Lattice gas on the square lattice of alternating rows, with V₁, V₁′, V₁″, V₃′, ε_A and ε_B

The infinite square lattice of alternating rows consists of the integer points (x, y), of type A for even y and B for odd y, with metric R² = x² + y². Each site has an occupation n = 0 or 1, and H = Σ V nᵢnⱼ, counting each pair once, with couplings labelled by symmetry class. A particle also costs ε_A on type A and ε_B on type B.

class | R² | example | pairs per site
1 | 1 | (0,0) to (0,1), A–B | 1
1′ | 1 | (0,0) to (1,0), A–A | 1/2
1″ | 1 | (0,1) to (1,1), B–B | 1/2
3′ | 4 | (0,0) to (2,0), A–A, ends share no class-1 neighbours | 1/2

Bound the least energy per site E₀ at each density θ from 0 to 1, for (V₁, V₁′, V₁″, V₃′, ε_A, ε_B) = (−12, 13, 5, 1, 10, 0), (6, 4, 4, 1, 4, 0) and (12, −2, 12, 6, 0, 7).

With spatial averages θ = ⟨n⟩ and P = ⟨nᵢnⱼ⟩, the energy per site is E = V₁P₁ + (1/2)V₁′P₁′ + (1/2)V₁″P₁″ + (1/2)V₃′P₃′ + (1/2)ε_A θ_A + (1/2)ε_B θ_B. An inequality that holds in every state of a small cluster can be averaged over all the cluster's symmetry images. That makes it a linear constraint on these moments in any configuration, periodic or not. Below, a, b, c, … are the values on a cluster's sites, in order, and brackets give the classes of their pairs. Coexisting domains of two structures attain the chord between their points (θ, E). Kanamori's method proves a chord to be E₀ by writing E minus the chord as a sum of nonnegative terms. Overall θ = (θ_A + θ_B)/2.

For (−12, 13, 5, 1, 10, 0), E = 5θ_A − 12P₁ + (13/2)P₁′ + (5/2)P₁″ + (1/2)P₃′. A search of periodic cells suggests these structures, with moments (θ_A, θ_B, P₁, P₁′, P₁″, P₃′):
I: the empty lattice; (0, 0, 0, 0, 0, 0); θ = 0, E = 0
II: particles only where x ≡ 0 mod 3 (6-site cell); (1/3, 1/3, 1/3, 0, 0, 0); θ = 1/3, E = −7/3
III: particles only where x ≡ 0 mod 2 (4-site cell); (1/2, 1/2, 1/2, 0, 0, 1/2); θ = 1/2, E = −13/4
IV: vacancies only where 2x + y ≡ 0 mod 4 (4-site cell); (1/2, 1, 1/2, 0, 1, 1/2); θ = 3/4, E = −3/4
V: vacancies only where 2x + 3y ≡ 0 mod 6 (6-site cell); (2/3, 1, 2/3, 1/3, 1, 1/3); θ = 5/6, E = 1/6
VI: the full lattice; (1, 1, 1, 1, 1, 1); θ = 1, E = 5/2

On the pair a (0,0), b (0,1) [types AB; in class 1], L₁ = ⟨b(1−a)⟩ = θ_B − P₁ ≥ 0.
On the sites of L₁, L₂ = ⟨a(1−b)⟩ = θ_A − P₁ ≥ 0.
Chord I–II is exact, as E + 7θ = (7/2)L₁ + (17/2)L₂ + (13/2)P₁′ + (5/2)P₁″ + (1/2)P₃′ ≥ 0.
On the straight row a (0,0), b (1,0), c (2,0) [types AAA; ab, bc in class 1′; ac in 3′], the integer N = a+b+c has ⟨N⟩ = 3θ_A and ⟨N²⟩ = 3θ_A + 4P₁′ + 2P₃′, so (N−1)(N−2) ≥ 0 gives L₃ = 1 − 3θ_A + 2P₁′ + P₃′ ≥ 0.
Chord II–III is exact, as E − (−(11/2)θ − 1/2) = (11/4)L₁ + (37/4)L₂ + (1/2)L₃ + (11/2)P₁′ + (5/2)P₁″ ≥ 0.
On (0,0), (1,0) [types AA; in class 1′], L₄ = ⟨(1−a)(1−b)⟩ = 1 − 2θ_A + P₁′ ≥ 0.
On (0,1), (1,1) [types BB; in class 1″], L₅ = ⟨(1−a)(1−b)⟩ = 1 − 2θ_B + P₁″ ≥ 0.
Chord III–IV is exact, as E − (10θ − 33/4) = 12L₂ + (1/2)L₃ + (21/4)L₄ + (5/2)L₅ + (1/4)P₁′ ≥ 0.
Chord IV–V is exact, as E − (11θ − 9) = 12L₂ + (1/2)L₃ + (11/2)L₄ + (5/2)L₅ + (1/2)(1 − θ_B) ≥ 0.
On (0,0), (2,0) [types AA; in class 3′], L₆ = ⟨(1−a)(1−b)⟩ = 1 − 2θ_A + P₃′ ≥ 0.
Chord V–VI is exact, as E − (14θ − 23/2) = 12L₂ + (13/2)L₄ + (5/2)L₅ + (1/2)L₆ + 2(1 − θ_B) ≥ 0.

So at chemical potential μ the ground state has θ = 1/3 for −7 < μ < −11/2, θ = 1/2 for −11/2 < μ < 10, θ = 3/4 for 10 < μ < 11 and θ = 5/6 for 11 < μ < 14. A linear program at fixed θ also bounds E₀, starting from the range that the one-site moments leave each term alone (Fréchet's inequalities). The table gives its bound at the θ of II, III, IV and V as larger clusters are admitted, and the worst gap there, relative to the 41/8 by which III beats a random arrangement with the same θ, which has E = 15/8.

θ | 1/3 | 1/2 | 3/4 | 5/6 | gap
each term alone (Fréchet) | −7/3 | −7/2 | −1 | 1/6 | 4.9%
plus L on ≤ 3 sites | −7/3 | −13/4 | −3/4 | 1/6 | 0

For (6, 4, 4, 1, 4, 0), E = 2θ_A + 6P₁ + 2P₁′ + 2P₁″ + (1/2)P₃′. The candidates are:
I: θ = 0, E = 0
VII: particles only where 2x + y ≡ 1 mod 4 (4-site cell); (0, 1/2, 0, 0, 0, 0); θ = 1/4, E = 0
VIII: particles only at (0,0), (1,1), (1,3), with periods (2,2), (2,−2) (8-site cell); (1/4, 1/2, 0, 0, 0, 0); θ = 3/8, E = 1/2
IX: particles only where x + y ≡ 0 mod 2 (4-site cell); (1/2, 1/2, 0, 0, 0, 1/2); θ = 1/2, E = 5/4
IV: θ = 3/4, E = 25/4
V: θ = 5/6, E = 49/6
VI: θ = 1, E = 25/2

Chord I–VII is exact, as E = 2θ_A + 6P₁ + 2P₁′ + 2P₁″ + (1/2)P₃′ ≥ 0.
Chord VII–VIII is exact, as E − (4θ − 1) = L₅ + 6P₁ + 2P₁′ + P₁″ + (1/2)P₃′ ≥ 0.
On a (2,0), b (2,1), c (1,1), d (0,1), e (0,0) [types ABBBA; ab, de in 1; bc, cd in 1″; ea in 3′], one of a ≠ b, b ≠ c, c ≠ d, d ≠ e, e ≠ a must fail. Their failure rates obey 2(1 − θ_A − θ_B + 2P₁) + 2(1 − 2θ_B + 2P₁″) + (1 − 2θ_A + 2P₃′) ≥ 1, or L₇ = 2 − 2θ_A − 3θ_B + 2P₁ + 2P₁″ + P₃′ ≥ 0.
Chord VIII–IX is exact, as E − (6θ − 7/4) = (3/4)L₅ + (1/2)L₇ + 5P₁ + 2P₁′ + (1/4)P₁″ ≥ 0.
On the sites of L₁, L₈ = ⟨(1−a)(1−b)⟩ = 1 − θ_A − θ_B + P₁ ≥ 0.
Chord IX–IV is exact, as E − (20θ − 35/4) = (1/2)L₃ + (1/4)L₄ + 2L₅ + 6L₈ + (3/4)P₁′ ≥ 0.
Chord IV–V is exact, as E − (23θ − 11) = (1/2)L₃ + L₄ + 2L₅ + 6L₈ + (3/2)(1 − θ_B) ≥ 0.
Chord V–VI is exact, as E − (26θ − 27/2) = 2L₄ + 2L₅ + (1/2)L₆ + 6L₈ + 3(1 − θ_B) ≥ 0.
So θ = 1/4 for 0 < μ < 4, θ = 3/8 for 4 < μ < 6, θ = 1/2 for 6 < μ < 20, θ = 3/4 for 20 < μ < 23 and θ = 5/6 for 23 < μ < 26.

For (12, −2, 12, 6, 0, 7), E = (7/2)θ_B + 12P₁ − P₁′ + 6P₁″ + 3P₃′. The candidates are:
I: θ = 0, E = 0
X: particles only at (0,0), (1,2), with periods (2,2), (2,−2) (8-site cell); (1/2, 0, 0, 1/4, 0, 0); θ = 1/4, E = −1/4
XI: particles only at (0,0), (3,0), (2,1), with periods (0,2), (4,0) (8-site cell); (1/2, 1/4, 0, 1/4, 0, 0); θ = 3/8, E = 5/8
XII: particles only where 2x + 3y ≡ 0, 1, 2 mod 6 (6-site cell); (2/3, 1/3, 0, 1/3, 0, 1/3); θ = 1/2, E = 11/6
XIII: vacancies only at (0,0), (1,1), (1,3), with periods (2,2), (2,−2) (8-site cell); (3/4, 1/2, 1/4, 1/2, 0, 1/2); θ = 5/8, E = 23/4
XIV: vacancies only where 2x + y ≡ 1 mod 4 (4-site cell); (1, 1/2, 1/2, 1, 0, 1); θ = 3/4, E = 39/4
VI: θ = 1, E = 47/2

On the sites of L₃, (a−b+c)(a−b+c−1) ≥ 0 gives L₉ = θ_A − 2P₁′ + P₃′ ≥ 0.
Chord I–X is exact, as E + θ = (1/2)L₉ + 4θ_B + 12P₁ + 6P₁″ + (5/2)P₃′ ≥ 0.
Chord X–XI is exact, as E − (7θ − 2) = 2L₆ + (1/2)L₉ + 12P₁ + 6P₁″ + (1/2)P₃′ ≥ 0.
On a (0,0), b (1,0), c (2,0), d (0,1), e (1,1) [types AAABB], add these lines, whose means follow the arrows:
  −a → −θ_A
  −d → −θ_B
  ad + be → 2P₁
  −bc → −P₁′
  de → P₁″
  ac → P₃′
  bd − ce → 0, in a further class 2, with R² = 2
Over 2⁵ states the least sum is −1, so L₁₀ = 1 − θ_A − θ_B + 2P₁ − P₁′ + P₁″ + P₃′ ≥ 0.
Chord XI–XII is exact, as E − ((29/3)θ − 3) = (1/6)L₃ + (3/2)L₆ + (4/3)L₁₀ + (28/3)P₁ + (14/3)P₁″ ≥ 0.
On the square a (1,0), b (0,0), c (0,1), d (1,1) [types AABB; bc, da in 1; ab in 1′; cd in 1″], one of a = b, b ≠ c, c ≠ d, d ≠ a must fail. Their failure rates obey (2θ_A − 2P₁′) + 2(1 − θ_A − θ_B + 2P₁) + (1 − 2θ_B + 2P₁″) ≥ 1, or L₁₁ = 1 − 2θ_B + 2P₁ − P₁′ + P₁″ ≥ 0.
Chord XII–XIII is exact, as E − ((94/3)θ − 83/6) = (17/6)L₆ + (1/6)L₇ + (29/3)L₈ + L₁₁ + (14/3)P₁″ ≥ 0.
Chord XIII–XIV is exact, as E − (32θ − 57/4) = (1/4)L₅ + 3L₆ + 10L₈ + L₁₁ + (19/4)P₁″ ≥ 0.
Chord XIV–VI is exact, as E − (55θ − 63/2) = 6L₅ + 3L₆ + 12L₈ + (19/2)(1 − θ_A) + (1 − P₁′) ≥ 0.
So θ = 1/4 for −1 < μ < 7, θ = 3/8 for 7 < μ < 29/3, θ = 1/2 for 29/3 < μ < 94/3, θ = 5/8 for 94/3 < μ < 32 and θ = 3/4 for 32 < μ < 55.

The searches whose results were kept took 0.4 s.